Two equal rooms joined by three doors

The hard box 0 < x < 14, 0 < y < 10 has a thin hard wall at x = 7, open for 0 < y < 2, 4 < y < 5 and 7 < y < 10. Bound the lowest levels of the continuum −∇².

Bounds, including those on the lowest level's shift, are rounded outwards (lower ones down, upper ones up). Gaps and the shift come from the printed numbers.

Without the wall, the first levels are 37π²/2450 = 0.1491 and 149π²/4900 = 0.300117. With the doors shut, the first is 149π²/4900 = 0.300117. At energy E, the mode sin qy with q = mπ/10 has κ = √(q² − E), and with unit value at the wall and zero at both ends, its slope drops there by D = 2κ coth 7κ.

Weinstein's method lowers the levels by relaxing ψ = 0 on the wall to the single condition ∫gψ dy = 0. Take g = 6 on (2, 2.25), 4 on (2.25, 3.75), 11 on (3.75, 4), 11 on (5, 5.25), 5 on (5.25, 6.75) and 12 on (6.75, 7), so that G = ∫g sin qy dy = [6 cos(2q) − 2 cos(9q/4) + 7 cos(15q/4) − 11 cos(4q) + 11 cos(5q) − 6 cos(21q/4) + 7 cos(27q/4) − 12 cos(7q)]/q. At E = 0.283:

m | κ | D | G | G²/D ≤
1 | 0.429306i | −6.253 | 20.625 | −68.02
2 | 0.33434 | 0.6812 | 1.507 | 3.34
3 | 0.7780 | 1.556 | −4.469 | 12.84
4 | 1.1385 | 2.277 | 3.610 | 5.73
5 | 1.478 | 2.956 | −5.773 | 11.28
6 | 1.8083 | 3.617 | −5.753 | 9.16
7 | 2.134 | 4.268 | 3.470 | 2.83
8 | 2.4563 | 4.913 | 0.959 | 0.19
9 | 2.777 | 5.554 | 0.153 | 0.01
10 | 3.096 | 6.192 | −0.373 | 0.03

The later terms add at most 21.30, for a total of at most −1.31. A negative total means that the constraint removes the one level below E, so λ₁ ≥ 0.283. From above, let ψ solve −∇²ψ = Eψ in each room. Across the doors it is piecewise linear, with 0 at the ends and 2 at 1, 3 at 1.5, 5 at 4.5, 6 at 7.5 and 6 at 8.5. Its transform is F = [8 sin(3q/2) − 6 sin(2q) − 10 sin(4q) + 20 sin(9q/2) − 10 sin(5q) − 12 sin(7q) + 12 sin(15q/2) + 4 sin(17q/2)]/q². At E = 0.287:

m | κ | D | F | F²D ≤
1 | 0.43394i | −8.314 | 9.5389 | −756.4
2 | 0.3283 | 0.6700 | −6.979 | 32.7
3 | 0.7754 | 1.551 | 10.110 | 158.6
4 | 1.1367 | 2.273 | −5.713 | 74.2
5 | 1.4766 | 2.953 | 6.542 | 126.4
6 | 1.807 | 3.614 | 4.610 | 76.9
7 | 2.133 | 4.266 | −2.755 | 32.4
8 | 2.4555 | 4.911 | 0.257 | 0.4
9 | 2.776 | 5.552 | −0.719 | 2.9
10 | 3.0956 | 6.191 | 0.405 | 1.1

The later terms add at most 238.4, for a total of at most −12.4. This has the sign of ∫|∇ψ|² − Eψ², so λ₁ ≤ 0.287. With several functions of each kind the sums become matrices, whose negative eigenvalues count the levels. The first row below starts afresh, with a constant g on each piece of wall and a single hat function in each door, and later rows subdivide these, most finely near the wall's tips. Levels that the first row already fixes to within 0.05% are left out.

functions g, ψ | λ₁ | λ₃ | λ₅ | λ₁'s gap/shift | time
2, 3 | 0.2807 to 0.2896 | 0.543 to 0.571 | 0.804 to 0.847 | 56% | 90 ms
12, 9 | 0.2833 to 0.2856 | 0.5576 to 0.5610 | 0.8173 to 0.8264 | 15% | 0.1 s
20, 20 | 0.28406 to 0.28460 | 0.5585 to 0.5595 | 0.8200 to 0.8223 | 3.4% | 0.2 s
40, 45 | 0.284293 to 0.284338 | 0.5589 to 0.5590 | 0.8209 to 0.8212 | 0.29% | 0.6 s

The shift of λ₁ from the shut room is 0.01577 to 0.01583, and the table divides by the first. This shift is also the splitting from the lowest odd state, since that ignores the doors.